A strict-correlation bound on the ground state of two electrons hopping on 7 sites of a square lattice

A finite lattice model has two spin-½ electrons, at most two per site. The sites are A (1,0), B (2,0), C (0,1), D (1,1), E (2,1), F (0,2), G (1,2):

    A B
  C D E
  F G

The softened Coulomb pair energy 180/(r + 1) is rounded to w = 90, 75, 60, 56, 47 at squared distances r² = 1, 2, 4, 5, 8. A pair on one site has w = 180. A uniform field, adding 27 per unit of the first coordinate, gives the rounded site energies v = A 27, B 54, C 0, D 27, E 54, F 0, G 27. With n_i counting the particles on site i, the Hamiltonian is Ĥ = T + Σ v_i n_i + W, where W is the total repulsion and T hops with amplitude −t = −5 along the bonds AB, AD, BE, CD, CF, DE, DG, FG. E₀ is its lowest eigenvalue.

Bounds are rounded outwards (lower ones down, upper ones up). Gaps come from the printed numbers.

The pair energies are
    A   B   C   D   E   F   G
A 180  90  75  90  75  56  60
B     180  56  75  90  47  56
C         180  90  60  90  75
D             180  90  75  90
E                 180  56  75
F                     180  90
G                         180

Upper bounds. Without hopping, the best configuration (list of occupied sites) is AF, with repulsion 56 and site energy 27, so E₀ ≤ 83. A trial vector from diagonalizing 49 states of least |S_z| gives E₀ ≤ 78.09, with ⟨n⟩ = A 0.82, B 0.06, C 0.09, D 0.08, E 0.01, F 0.91, G 0.03. Gaps are relative to the 4.91 that hopping gains.

Lower bounds. For any potential u, Ĥ = (T + Σ (v_i + u_i) n_i) + (W − Σ u_i n_i). The first part describes free fermions, and is at least the sum of its lowest filled levels, which are rounded down here. The second is classical, and is at least its minimum over the 28 configurations.
1. Take u = 0. The filled levels sum to −2·5.92 = −11.84. The classical minimum is 47, at BF. So E₀ ≥ 35.16 (gap 874%).
2. Take u = −v, which leaves bare hopping. The filled levels sum to −2·12.25 = −24.50. The classical minimum is 56 + 27 = 83, at AF. So E₀ ≥ 58.50 (gap 399%).
3. Take the mean field of the trial occupations, Σ_{j≠i} w_ij ⟨n_j⟩ + 90⟨n_i⟩, rounded and shifted: u = (13, 2, 31, 31, 0, 14, 18). The filled levels sum to 2·11.84 = 23.68. The classical minimum is 56 − 33 = 23, at BC. So E₀ ≥ 46.68 (gap 640%).
4. Maximize over u, which is Kohn–Sham theory with the strictly correlated functional, and round: u = (9, 0, 43, 28, 7, 37, 22). The filled levels sum to 2·31.85 = 63.70. The classical minimum is 56 − 46 = 10, at AF (tied with BF, CE, CF, CG and DF). So E₀ ≥ 73.70 (gap 89%).

Before u is rounded, mixtures of the free ground states and of the classical minima share one density, A 0.48, B 0.03, C 0.35, D 0.14, E 0.01, F 0.85, G 0.14 (uncertified). The determinant of the filled levels is itself a trial state, with energy at most 109.4, which is worse than not hopping at all. The gap of 4.39 has two sources: the trial vector lies 3.12 above step 4's sum of levels and 1.27 above its classical minimum. Eight of the vector's likeliest configurations are
configuration | repulsion W | Σu | W − Σu above its minimum | probability
AF | 56 | 46 | 0 | 0.752
DF | 75 | 65 | 0 | 0.071
BF | 47 | 37 | 0 | 0.054
AC | 75 | 52 | 13 | 0.049
CF | 90 | 80 | 0 | 0.025
AG | 60 | 31 | 19 | 0.018
EF | 56 | 44 | 2 | 0.0072
CD | 90 | 71 | 9 | 0.0064

Changing the hopping, with u optimized anew and each gap relative to that hopping's gain:
t | E₀ ≥, with u = 0 | E₀ ≥, best u | E₀ ≤ | gap
2 | 42.7 | 81.50 | 82.23 | 95%
5 | 35.1 | 73.70 | 78.09 | 89%
20 | −17.9 | 9.52 | 25.68 | 28%
50 | −153.4 | −128.86 | −108.47 | 11%
200 | −881.3 | −854.56 | −832.31 | 2.4%